Delsarte–Yudin bounds for 51 particles on the sphere S³ with the exponential repulsion exp(−5r)

N = 51 classical particles lie on the unit sphere in ℝ⁴, and r is the chord between two. The energy E sums exp(−5r) over all 1275 pairs, and E₀ is its minimum.

Bounds are rounded outwards (lower ones down, upper ones up). Gaps come from the printed bounds.

Write exp(−5r) as f(t), with t = x·y = 1 − r²/2. The zonal polynomials of S³ are P₁ = t, P₂ = (4t² − 1)/3, P₃ = 2t³ − t, P₄ = (16t⁴ − 12t² + 1)/5, P₅ = (16t⁵ − 16t³ + 3t)/3, P₆ = (64t⁶ − 80t⁴ + 24t² − 1)/7, … By the addition theorem, each structure factor S_k = 1 + (2/51) Σ_pairs P_k(t) is a sum of squares. For h = Σ c_k P_k,
E = 1300.5 c₀ − 25.5 h(1) + Σ_pairs (f − h) + 25.5 Σ_(k≥1) c_k S_k,
so E₀ ≥ 1300.5 c₀ − 25.5 h(1) if h ≤ f and c₁, c₂, … ≥ 0.

Where should h touch f? The uniform moments are ⟨t^j⟩ = 0, 1/4, 0, 1/8, 0, 5/64, 0, 7/128, … If S₁ to S_m vanished, a particle's 50 partners would have Σ t^j = 51⟨t^j⟩ − 1 = −1, 47/4, −1, 43/8, −1, 191/64, −1, 229/128, … up to j = m. Rule m, the Gauss or Radau quadrature for these sums, puts w partners at each root t of a polynomial. As f's derivatives are nonnegative, its Hermite interpolant there is an h ≤ f. Each has c_k ≥ 0, and proves E₀ ≥ 25.5 Σ w f. The last column is the rule's own 1 + Σ w P_(m+1)(t), which no real configuration can make negative. All entries are calculated from the unrounded t and w.
m | polynomial | t (w) | f(t) | lower bound | S_(m+1)
1 | 50t + 1 | −0.020 (50) | 0.0007916 | 1.00 | −16
2 | (t + 1)(196t − 43) | −1 (9.82), 0.219 (40.18) | 4.540×10⁻⁵, 0.001935 | 1.99 | −17
3 | 184t² + 12t − 43 | −0.517 (24.35), 0.452 (25.65) | 0.0001650, 0.005327 | 3.58 | −8.2
4 | (t + 1)(258t² − 62t − 43) | −1 (3.41), −0.305 (27.05), 0.546 (19.55) | 4.540×10⁻⁵, 0.0003100, 0.008515 | 4.46 | −8.2
5 | 74t³ + 12t² − 33t − 2 | −0.725 (11.64), −0.060 (24.1), 0.623 (14.26) | 9.249×10⁻⁵, 0.0006896, 0.01302 | 5.187 | −4.1
6 | (t + 1)(496t³ − 66t² − 186t + 11) | −1 (1.47), −0.580 (14.99), 0.058 (21.47), 0.654 (12.08) | 4.540×10⁻⁵, 0.0001381, 0.001048, 0.01565 | 5.448 | −2.8
7 | 336t⁴ + 160t³ − 192t² − 60t + 11 | −0.848 (5.12), −0.431 (15.15), 0.134 (18.72), 0.669 (11.01) | 6.688×10⁻⁵, 0.0002122, 0.001388, 0.01706 | 5.5417 | 1.1
At m = 8 the rule needs w = −41 at t = −1. Rule 7 has S₉ = 6.4, S₁₀ = 0.71, S₁₁ = −2.8, S₁₂ = 1.4, S₁₃ = 0.88.

For an explicit h of degree 5, round the nodes to −0.7, −0.7, −0.1, −0.1, 0.6, 0.6 (doubled where h is tangent). Calculated unrounded and shown to 6 decimals, f's divided differences are
order 0: 0.000099, 0.000099, 0.000601, 0.000601, 0.011423, 0.011423
order 1: 0.000269, 0.000837, 0.002027, 0.015459, 0.063856
order 2: 0.000948, 0.001984, 0.019188, 0.069138
order 3: 0.001727, 0.013234, 0.071357
order 4: 0.008852, 0.04471
order 5: 0.027583
h = 0.000099 + 0.000269(t + 0.7) + 0.000948(t + 0.7)² + 0.001727(t + 0.7)²(t + 0.1) + 0.008852(t + 0.7)²(t + 0.1)² + 0.027583(t + 0.7)²(t + 0.1)²(t − 0.6)
= 0.000798 + 0.001956t + 0.000623t² + 0.010925t³ + 0.036435t⁴ + 0.027583t⁵
= 0.005508 + 0.016038 P₁ + 0.020962 P₂ + 0.019254 P₃ + 0.011386 P₄ + 0.005172 P₅.
Here f − h = (t + 0.7)²(t + 0.1)²(t − 0.6)² f⁽⁶⁾(ξ)/720 ≥ 0, h(1) = 0.07832 and E₀ ≥ 5.16.

Rule 7 violates S₁₁ ≥ 0. Linear programs go further, with h ≤ f proved in interval arithmetic.
degree | k > 7 held at S_k ≈ 0 | nearest shells t (w) with w ≥ 0.01, uncertified | lower bound | next S_k ≤ −0.002 (k ≤ 24) | seconds
11 | 11 | −0.233 (8.67), 0.167 (16.44), 0.672 (10.75) | 5.5556 | S₁₂ = −0.96 | 0.1
12 | 11, 12 | −0.154 (7.66), 0.178 (15.36), 0.672 (10.71) | 5.5566 | S₁₃ = −1.0 | 0.07
13 | 11, 12, 13 | 0.002 (9.39), 0.221 (10.85), 0.673 (10.56) | 5.5619 | S₂₁ = −0.13 | 0.09
21 | 11, 12, 13, 21 | 0.015 (9.68), 0.225 (10.32), 0.673 (10.56) | 5.5619 | – | 0.1

The best of 1000 numerical descents has, numerically, 27 kinds of site, with t from −0.961 to 0.741. Its verified energy gives 5.5619 ≤ E₀ ≤ 5.6229. Relative to the upper bound, the gap is 82% at degree 1, 65% at 2, 36% at 3, 21% at 4, 7.8% at 5, 3.1% at 6, 1.4% at 7, 1.2% at 11, 1.2% at 12, 1.1% at 13 and 1.1% at 21.

Of the remaining gap of 0.0610, Σ (f − h) supplies 51.0% (all shares are uncertified, and from unrounded values). Here the trial's pairs are assigned to the relaxed optimum's nearest shell in t:
r | partners, relaxed | partners, trial | share of gap
0.808 | 10.6 | 11.14 | 41.0%
1.245 | 10.3 | 9.06 | 2.9%
1.404 | 9.68 | 10.43 | 0.2%
1.652 | 8.22 | 7.22 | under 0.1%
1.774 | 7.49 | 8.31 | 0.5%
1.938 | 3.73 | 3.84 | 6.4%
The S_k supply 49.0%, with 9.8% from those that the next table leaves out. Forbidding P_k at degree 21 adds the last column to the relative gap. A 0 means zero within the solvers' tolerance.
k | c_k | relaxed S_k | trial S_k | share of gap | loss
1 | 0.0199 | 0 | 9.3×10⁻⁷ | under 0.1% | 96%
2 | 0.0282 | 0 | 0.00026 | 0.3% | 75%
5 | 0.0139 | 0 | 0.0053 | 3.1% | 17%
6 | 0.00654 | 0 | 0.017 | 4.6% | 5.9%
7 | 0.00228 | 0 | 0.18 | 17.5% | 1.5%
8 | 0 | 1.9 | 2.4 | 0% | 0
9 | 0 | 4.6 | 3.4 | 0% | 0
10 | 0 | 0.45 | 0.44 | 0% | 0
11 | 0.000520 | 0 | 0.25 | 5.5% | 0.26%
13 | 0.000243 | 0 | 0.81 | 8.2% | 0.075%

No slack term can exceed the gap, so a ground state has every r ≥ 0.38 (by interval bounds on the last f − h; the trial's least is 0.720) and S₁ ≤ 0.0610/(25.5c₁) ≤ 0.13, or |Σx| ≤ 2.6.